A three-state model of the quadrupole moment Θ_zz of iodine monochloride, bounded by hand

Iodine monochloride, ICl, has a bond of 2.35 Å, with z pointing from I to Cl. Take the Coulomb Hamiltonian Ĥ of 8 electrons (34 more are frozen) in 8 orbitals: 4π⁴ 5π⁴ of Hartree–Fock (RHF) in def2-TZVP (whose core potential replaces a further 28 electrons, not counted in the labels), and the span of their 4 most occupied MP2 natural virtuals. A is the quadrupole moment Θ_zz, ½Σq(3z² − r²) over all charges q, about the centre of nuclear charge (in ea₀²).

Keep only the RHF determinant Φ and the normalized parts 5π² → 2δ² of ĤΦ and 4π² → 3δ² of ĤΦ. In that order, rounding defines a finite model. With rows separated by semicolons, the energy above Φ's, in 0.01 Eh, is
H = [0, 13, 18; 13, 129, 0; 18, 0, 187],
and A = 2.75 + 0.1B, with
B = [0, 0, 0; 0, 63, 0; 0, 0, −37].
Enclose ⟨B⟩ in the lowest eigenvector ψ of H, whose eigenvalue is E₀. Bounds are rounded outwards.

The bounds on s² and 2sΔ, and the second proof's energy U, are rounded up before they are used. Widths and the percentage come from the printed numbers.

Without its first row and column, H has Gershgorin discs that start at 129 and 187. By interlacing, its second eigenvalue is at least β = 129. The discs of B give −37 ≤ B ≤ 63. A trial vector with mean energy U and variance σ² is within an angle of ψ whose sine s obeys s² ≤ σ²/(σ² + (β − U)²). If B has mean b and variance Δ² in it, splitting ψ along and across it gives b − 2sΔ − s²(b + 37) ≤ ⟨B⟩ ≤ b + 2sΔ + s²(63 − b).

Φ itself has U = b = 0, σ² = 13² + 18² = 493 and Δ² = 0. So s² ≤ 493/(493 + 129²) ≈ 0.0288, 2sΔ ≤ 0, and ⟨B⟩ lies in [−1.1, 1.9].

First-order perturbation theory gives (1, −13/129, −18/187), and 20 times that rounds to v = (20, −2, −2). Then v·v = 408, Hv = (−62, 2, −14) and Bv = (0, −126, 74), so U = −1216/408 ≈ −2.98039, σ² = 4044/408 − U² ≈ 1.0290, b = 104/408 ≈ 0.255 and Δ² = 21352/408 − b² ≈ 52.27. So s² ≤ 1.0290/(1.0290 + 131.98²) ≈ 5.91×10⁻⁵, 2sΔ ≤ 0.112, and ⟨B⟩ lies in [0.14, 0.38].

Correcting each entry but the first by its residual over H_ii − U gives (20, −2 + 4/132, −2 + 20/190), and 5 times that rounds to v = (100, −10, −9). Then v·v = 10181, Hv = (−292, 10, 117) and Bv = (0, −630, 333), so U = −30353/10181 ≈ −2.981338, σ² = 99053/10181 − U² ≈ 0.84083, b = 3303/10181 ≈ 0.324 and Δ² = 507789/10181 − b² ≈ 49.77. So s² ≤ 0.84083/(0.84083 + 131.981²) ≈ 4.83×10⁻⁵, 2sΔ ≤ 0.0981, and ⟨B⟩ lies in [0.22, 0.43].

Correcting each entry but the first by its residual over H_ii − U gives (100, −10 + 19.8/132, −9 − 90.2/190), and 5 times that rounds to v = (500, −49, −47). Then v·v = 254610, Hv = (−1483, 179, 211) and Bv = (0, −3087, 1739), so U = −760188/254610 ≈ −2.9856958, σ² = 2275851/254610 − U² ≈ 0.024197, b = 69530/254610 ≈ 0.273 and Δ² = 12553690/254610 − b² ≈ 49.23. So s² ≤ 0.024197/(0.024197 + 131.986²) ≈ 1.39×10⁻⁶, 2sΔ ≤ 0.0166, and ⟨B⟩ lies in [0.256, 0.290].

A second proof needs no gap. If H + λB − L is positive, its mean in ψ gives λ⟨B⟩ ≥ L − E₀ ≥ L − U, with U = −2.98569 from the last v. Each L is just under the lowest eigenvalue of H + λB, found numerically, at the best of 12 round λ of each sign. For λ = 0.02 and L = −2.9805 that matrix is [2.9805, 13, 18; 13, 133.2405, 0; 18, 0, 189.2405]. Eliminating from the last row up, exactly but shown rounded, leaves [1.268393, 13; 13, 133.2405], and finally 1.268393 − 13²/133.2405 ≈ 1×10⁻⁵. All pivots are positive, so ⟨B⟩ ≥ (−2.9805 + 2.98569)/0.02 = 0.2595.

For λ = −0.02 and L = −2.99146 that matrix is [2.99146, 13, 18; 13, 130.73146, 0; 18, 0, 190.73146]. Eliminating from the last row up, exactly but shown rounded, leaves [1.292737, 13; 13, 130.73146], and finally 1.292737 − 13²/130.73146 ≈ 1×10⁻⁵. All pivots are positive, so ⟨B⟩ ≤ (−2.99146 + 2.98569)/(−0.02) = 0.2885.

The second proof's interval is 1.2 times narrower than the first proof's best. Together they put ⟨B⟩ in [0.2595, 0.2885], and this model's ⟨A⟩ in [2.77595, 2.77885] ea₀². Diagonalization (uncertified) gives E₀ = −2.98583, a second eigenvalue of 130.2 against β = 129, and ⟨B⟩ = 0.274, of whose size the width is 11%. With all ¹A₁ states of these orbitals, ⟨A⟩ would be 2.80; the bounds cover neither the truncation nor the rounding.